Chiral 3-state clock chain, with J₁, J₂, J₃, D₁ and D₃

An infinite chain has angles φ that are multiples of 120°. The energy is the sum over i of w = J₁·2cos(φᵢ − φᵢ₋₁) + J₂·2cos(φᵢ − φᵢ₋₂) + J₃·2cos(φᵢ − φᵢ₋₃) + D₁·2cos(φᵢ − φᵢ₋₁ − 120°) + D₃·2cos(φᵢ − φᵢ₋₃ − 120°). Bound the least energy per site, E₀, over all sequences, for (J₁, J₂, J₃, D₁, D₃) = (7, 5, 8, 3, 4), (−1, 3, 2, 1, 2) and (2, 2, 2, 1, 1).

Only the turns φᵢ − φᵢ₋₁ matter. Write each as a digit, in units of 120°. A sequence is a walk v → v′ on 9 states, the last two symbols, and w(x) is the cost of appending x. For any function u, u(v′) − u(v) telescopes, so E₀ ≥ min [w + u(v′) − u(v)] over all steps. Any cycle's mean cost is an upper bound, and the best u reaches the minimum mean cycle.

For (7, 5, 8, 3, 4), no step is cheaper than appending 2 to 00, so E₀ ≥ −7 − 5 − 8 − 3 − 4 = −27. Let fₖ(v) = min [w + fₖ₋₁(v′)], with f₀ = 0, be the least cost of k steps from v.

v | w(0) | w(1) | w(2) | f₁ | f₂ | f₃ | f₄
00 | 33 | −6 | −27 | −27 | −42 | −48 | −63
01 | 6 | −18 | 12 | −18 | −24 | −45 | −60
02 | −6 | 21 | −15 | −15 | −21 | −36 | −57
10 | 21 | −18 | −3 | −18 | −36 | −42 | −63
11 | −6 | 6 | 0 | −6 | −27 | −42 | −48
12 | 18 | 9 | −27 | −27 | −30 | −42 | −69
20 | 9 | 6 | −15 | −15 | −30 | −36 | −51
21 | 18 | −6 | −12 | −12 | −39 | −42 | −54
22 | 6 | −3 | −3 | −3 | −15 | −42 | −45

Cutting the walk into free pieces of k steps gives E₀ ≥ min fₖ/k = −27, −21, −16, −69/4. Karp's algorithm finds the cycle (011), which gives E₀ ≤ −14, leaving gaps of 28%, 15%, 4.3%, 6.9%. Gaps are relative to the full range of the energy per site, from the minimum to the maximum mean cycle, 47. Take u = min [fₖ + 14k] over k = 0 to 4. Then no excess Δ = w + u(v′) − u(v) + 14 is negative:

v | u | Δ(0) | Δ(1) | Δ(2)
00 | −14 | 47 | 18 | 0
01 | −4 | 16 | 0 | 17
02 | −1 | 7 | 25 | 0
10 | −8 | 29 | 0 | 18
11 | 0 | 0 | 20 | 1
12 | −13 | 43 | 25 | 0
20 | −2 | 11 | 18 | 0
21 | −11 | 35 | 19 | 0
22 | 0 | 18 | 0 | 11

Δ vanishes along 11 → 10 → 01 → 11, which repeats (011), so E₀ = D₁ − J₂ − J₃ − D₃ = −14. The only other such cycle, (122), shares no state with it, so there is no residual entropy. Now vary D₁ alone. As E₀ is concave, certificates at the crossings and limits (not shown) prove the whole table.

a ground state | E₀ | range
(1) | 2D₁ | D₁ ≤ −17
(011) | D₁ − 17 | −17 ≤ D₁ ≤ 3
(122) | −14 | 3 ≤ D₁ ≤ 13/2
(02) | (−15 − 2D₁)/2 | D₁ ≥ 13/2

For (−1, 3, 2, 1, 2), no step is cheaper than appending 0 to 02, so E₀ ≥ −2 − 3 − 2 − 1 − 2 = −10.

v | w(0) | w(1) | w(2) | f₁ | f₂ | f₃ | f₄
00 | 5 | 2 | −7 | −7 | −17 | −18 | −28
01 | −4 | −4 | 8 | −4 | −14 | −18 | −25
02 | −10 | 11 | −1 | −10 | −11 | −21 | −28
10 | 5 | −4 | −1 | −4 | −11 | −18 | −22
11 | −10 | 2 | 8 | −10 | −14 | −21 | −28
12 | −4 | 11 | −7 | −7 | −11 | −15 | −22
20 | −1 | 2 | −1 | −1 | −11 | −18 | −22
21 | −4 | 2 | 2 | −4 | −8 | −15 | −22
22 | −4 | 5 | −1 | −4 | −5 | −15 | −22

So E₀ ≥ min fₖ/k = −10, −17/2, −7, −7. Karp's algorithm finds the cycle (002), which gives E₀ ≤ −6, leaving gaps of 31%, 19%, 7.7%, 7.7%. Gaps are relative to the full range, 13. Take u = min [fₖ + 6k] over k = 0 to 4. Then no excess Δ = w + u(v′) − u(v) + 6 is negative:

v | u | Δ(0) | Δ(1) | Δ(2)
00 | −5 | 11 | 11 | 0
01 | −2 | 4 | 0 | 15
02 | −4 | 0 | 21 | 9
10 | 0 | 6 | 0 | 1
11 | −4 | 0 | 8 | 17
12 | −1 | 3 | 18 | 0
20 | 0 | 0 | 6 | 1
21 | 0 | 2 | 4 | 7
22 | 0 | 2 | 11 | 5

Δ vanishes along 02 → 20 → 00 → 02, which repeats (002), so E₀ = J₁ − J₃ − D₁ − D₃ = −6. The only other such cycle, (011), shares no state with it, so there is no residual entropy. Now vary J₃ alone.

a ground state | E₀ | range
(2) | 2J₃ − 5 | J₃ ≤ 0
(01102) | (J₃ − 25)/5 | 0 ≤ J₃ ≤ 5/6
(002) | −4 − J₃ | J₃ ≥ 5/6

For (2, 2, 2, 1, 1), no step is cheaper than appending 2 to 00, so E₀ ≥ −2 − 2 − 2 − 1 − 1 = −8.

v | w(0) | w(1) | w(2) | f₁ | f₂ | f₃ | f₄
00 | 10 | −2 | −8 | −8 | −13 | −15 | −20
01 | 1 | −5 | 4 | −5 | −7 | −12 | −17
02 | −2 | 7 | −5 | −5 | −7 | −12 | −14
10 | 7 | −5 | −2 | −5 | −10 | −12 | −17
11 | −2 | 1 | 1 | −2 | −7 | −12 | −14
12 | 4 | 4 | −8 | −8 | −10 | −12 | −17
20 | 4 | 1 | −5 | −5 | −10 | −12 | −17
21 | 4 | −2 | −2 | −2 | −10 | −12 | −14
22 | 1 | 1 | −2 | −2 | −4 | −9 | −11

So E₀ ≥ min fₖ/k = −8, −13/2, −5, −5. Karp's algorithm finds the cycle (011), which gives E₀ ≤ −4, leaving gaps of 29%, 18%, 7.1%, 7.1%. Gaps are relative to the full range, 14. Take u = min [fₖ + 4k] over k = 0 to 4. Then no excess Δ = w + u(v′) − u(v) + 4 is negative:

v | u | Δ(0) | Δ(1) | Δ(2)
00 | −5 | 14 | 6 | 0
01 | −1 | 4 | 0 | 5
02 | −1 | 1 | 10 | 0
10 | −2 | 8 | 0 | 3
11 | 0 | 0 | 5 | 1
12 | −4 | 10 | 10 | 0
20 | −2 | 5 | 6 | 0
21 | −2 | 8 | 4 | 0
22 | 0 | 3 | 3 | 2

Δ vanishes along 11 → 10 → 01 → 11, which repeats (011), so E₀ = D₁ − J₂ − J₃ − D₃ = −4. No other cycle ties. A cheapest fault, …(011) 01011 (011)…, pays 4 on 01 → 10. Now vary D₁ alone.

a ground state | E₀ | range
(1) | 2D₁ − 1 | D₁ ≤ −4
(011) | D₁ − 5 | −4 ≤ D₁ ≤ 5/4
(02) | (−5 − 2D₁)/2 | D₁ ≥ 5/4